Four polarized electrons on a sphere around a monopole

Four polarized electrons move on a continuous sphere of radius R = 0.5 bohr, pierced evenly by five flux quanta (all Landau levels, no Zeeman term). In units of R and ħ²/mR², and with kinetic momenta π, H = Σ½πᵢ² + ΣV over six pairs, with V = 0.5/r along the chord r. E is the lowest level with L = 2.

Bounds are rounded outwards (lower ones down, upper ones up). Gaps come from the printed numbers.

Shells l = 5/2, 7/2, 9/2, 11/2, … have energies 1.25, 4.75, 9.25, 14.75, … This symmetry first occurs in the configuration (5/2)⁴, and has 1, 3, 7, 2, 4, 10, 1, … multiplets at kinetic energies 5, 8.5, 12, 13, 15.5, 16.5, 18.5, … So r ≤ 2 gives E ≥ 5 + 6 × 0.25 = 6.5.

In Legendre polynomials 1/r = ΣPₖ and r = 4/3 − (4/5)P₁ − (4/21)P₂ − (4/45)P₃ − (4/77)P₄ − … By exchange symmetry and angular momentum J, that state and the first of some other symmetries have these numbers of pairs.
pair | J | ⟨1/r⟩ = ⟨P₀⟩ + ⟨P₁⟩ + … | ⟨r⟩ | L = 2 | L = 0 | L = 4
(5/2)², antisymmetric | 0 | 1 − 5/7 + 5/14 − 5/42 + 1/42 + … = 6/11 | 24/13 | 1/3 | 4/3 | 1/3
(5/2)², antisymmetric | 2 | 1 − 23/49 + 1/28 + 29/588 − 1/84 + … = 325/539 | 1700/1001 | 8/3 | 5/3 | 5/3
(5/2)², antisymmetric | 4 | 1 + 5/49 − 5/28 − 95/1764 − 1/252 + … = 4199/4851 | 1292/1001 | 3 | 3 | 4
For L = 2, first order is 5 + 0.5 × (0.1818 + 1.6079 + 2.5968), so E ≤ 7.194. Bazley's V ≥ Π(ΠV⁻¹Π)⁻¹Π, with Π projecting on this configuration, puts 1/⟨r⟩ for ⟨1/r⟩, giving 5 + 0.5 × (0.1806 + 1.5702 + 2.3243) ≈ 7.038. The untouched levels start at 8.5, so E ≥ 7.037.

Projecting V + c on all products under a kinetic cut leaves the others above cut − 6c. For example 1/(V + 3.8) ≈ 0.235 − 0.0217P₁ − 0.0177P₂ − 0.0149P₃ − … Against Rayleigh–Ritz there, relative to the Coulomb shift 2.18:
cut | multiplets | c | lower | upper | gap | time
12 | 4 | 0.8 | 7.153 | 7.188 | 1.6% | 40 ms
15.5 | 13 | 1.3 | 7.170 | 7.185 | 0.69% | 0.11 s
19 | 28 | 1.9 | 7.1762 | 7.1833 | 0.33% | 0.27 s
23.5 | 59 | 2.7 | 7.1788 | 7.1829 | 0.19% | 0.50 s
30 | 124 | 3.8 | 7.1802 | 7.1827 | 0.11% | 1.4 s
At the last cut c = 0 would give 7.1736. Altogether 7.1802 ≤ E ≤ 7.1827. In the trial state's main configurations, the projected (and trial) state has weight 0.998 (0.998) in (5/2)⁴ and 0.002 (0.002) in (5/2)³(7/2), and its pairs average P₁ ≈ −0.204 (−0.204), P₂ ≈ −0.060 (−0.060) and P₃ ≈ −0.008 (−0.008).

The same method encloses those other symmetries' lowest levels.
symmetry | first in | first order | lowest level | against E
L = 0 | (5/2)⁴ | 5 + 0.5 × (0.7273 + 1.0049 + 2.5968) ≈ 7.165 | [7.1550, 7.1590] | 0.0212 to 0.0277 below
L = 4 | (5/2)⁴ | 5 + 0.5 × (0.1818 + 1.0049 + 3.4624) ≈ 7.325 | [7.3043, 7.3077] | 0.1216 to 0.1275 above